Shooting with a truncated series for a quartic-plus-sextic potential in three dimensions

(a) A particle in three dimensions has H = −∇² + V with V = r⁶/5 + 4r⁴ (ħ²/2m = 1). E₀ is its lowest energy with angular momentum ℓ = 1. Enclose E₀ with a few terms of a Taylor series.
(b) As in (a), with V = r⁶/5 + 9r⁴.

(a) Writing ψ = rYf(r), with Y a spherical harmonic, makes f a radial function in 5 dimensions, with ∇²f = f″ + 4f′/r and weight r⁴.

Solve (H − E)Pφ = 0 by a series P = Σcₙrⁿ with c₀ = 1, and cut it off, leaving (H − E)Pφ = Rφ. If P > 0 and R ≥ 0, Barta's inequality gives E₀ ≥ E. If R ≤ 0 up to a first zero of P, then Pφ cut off there is a trial state, and E₀ ≤ E.

With E = 10 and φ = e^(−2r²), n(n + 3)cₙ = (8n − 6)cₙ₋₂ − 16cₙ₋₄ + 4cₙ₋₆ + (1/5)cₙ₋₈. So c₂ = 10/10 = 1 and c₄ = (26 − 16)/28 = 5/14. Stopping there,
  P = 5r⁴/14 + r² + 1 > 0
  R = r¹⁰/14 + 57r⁸/35 − 53r⁶/35 + 3r⁴ = r⁴(r² − 1)²(r²/14 + 62/35) + 137r⁶/70 + 43r⁴/35 ≥ 0
so E₀ ≥ 10.

With E = 25/2 and φ = e^(−3r²/2), n(n + 3)cₙ = (6n − 19/2)cₙ₋₂ − 9cₙ₋₄ + 4cₙ₋₆ + (1/5)cₙ₋₈. So c₂ = (5/2)/10 = 1/4 and c₄ = (29/8 − 9)/28 = −43/224. Stopping there,
  P(2) = 1 + 1 − 43/14 < 0
  −R = 43r¹⁰/1120 + 201r⁸/280 − 3279r⁶/1120 + 1495r⁴/448 = r⁴(r² − 2)²(43r²/1120 + 453/560) + r⁸/16 + 173r⁶/1120 + 227r⁴/2240 ≥ 0 up to r = 2
so E₀ ≤ 25/2 = 12.5.

So 10.00 ≤ E₀ ≤ 12.50, a gap of 22% of the height above the bottom of the well. Numerically (uncertified) E₀ ≈ 11.531. On the same scale the lower bound misses it by 13%, and the upper by 8.4%.

(b) With E = 13 and φ = e^(−5r²/2), n(n + 3)cₙ = (10n − 8)cₙ₋₂ − 25cₙ₋₄ + 9cₙ₋₆ + (1/5)cₙ₋₈. So c₂ = 12/10 = 6/5 and c₄ = (192/5 − 25)/28 = 67/140. Stopping there,
  P = 67r⁴/140 + 6r²/5 + 1 > 0
  R = 67r¹⁰/700 + 3183r⁸/700 − 27r⁶/28 + 136r⁴/35 = r⁴(r² − 1)²(67r²/700 + 136/35) + 597r⁸/700 + 2349r⁶/350 ≥ 0
so E₀ ≥ 13.

With E = 31/2 and φ = e^(−7r²/4), n(n + 3)cₙ = (7n − 12)cₙ₋₂ − (49/4)cₙ₋₄ + 9cₙ₋₆ + (1/5)cₙ₋₈. So c₂ = 2/10 = 1/5 and c₄ = (16/5 − 49/4)/28 = −181/560. Stopping there,
  P(2) = 1 + 4/5 − 181/35 < 0
  −R = 181r¹⁰/2800 + 8033r⁸/2800 − 1907r⁶/320 + 881r⁴/280 = r⁴(r² − 1)²(181r²/2800 + 1679/560) + r⁴(83/560 − 309r²/11200) ≥ 0 up to r = 2
so E₀ ≤ 31/2 = 15.5.

So 13.00 ≤ E₀ ≤ 15.50, a gap of 17% of the height above the bottom of the well. Numerically (uncertified) E₀ ≈ 14.899. On the same scale the lower bound misses it by 13%, and the upper by 4.0%.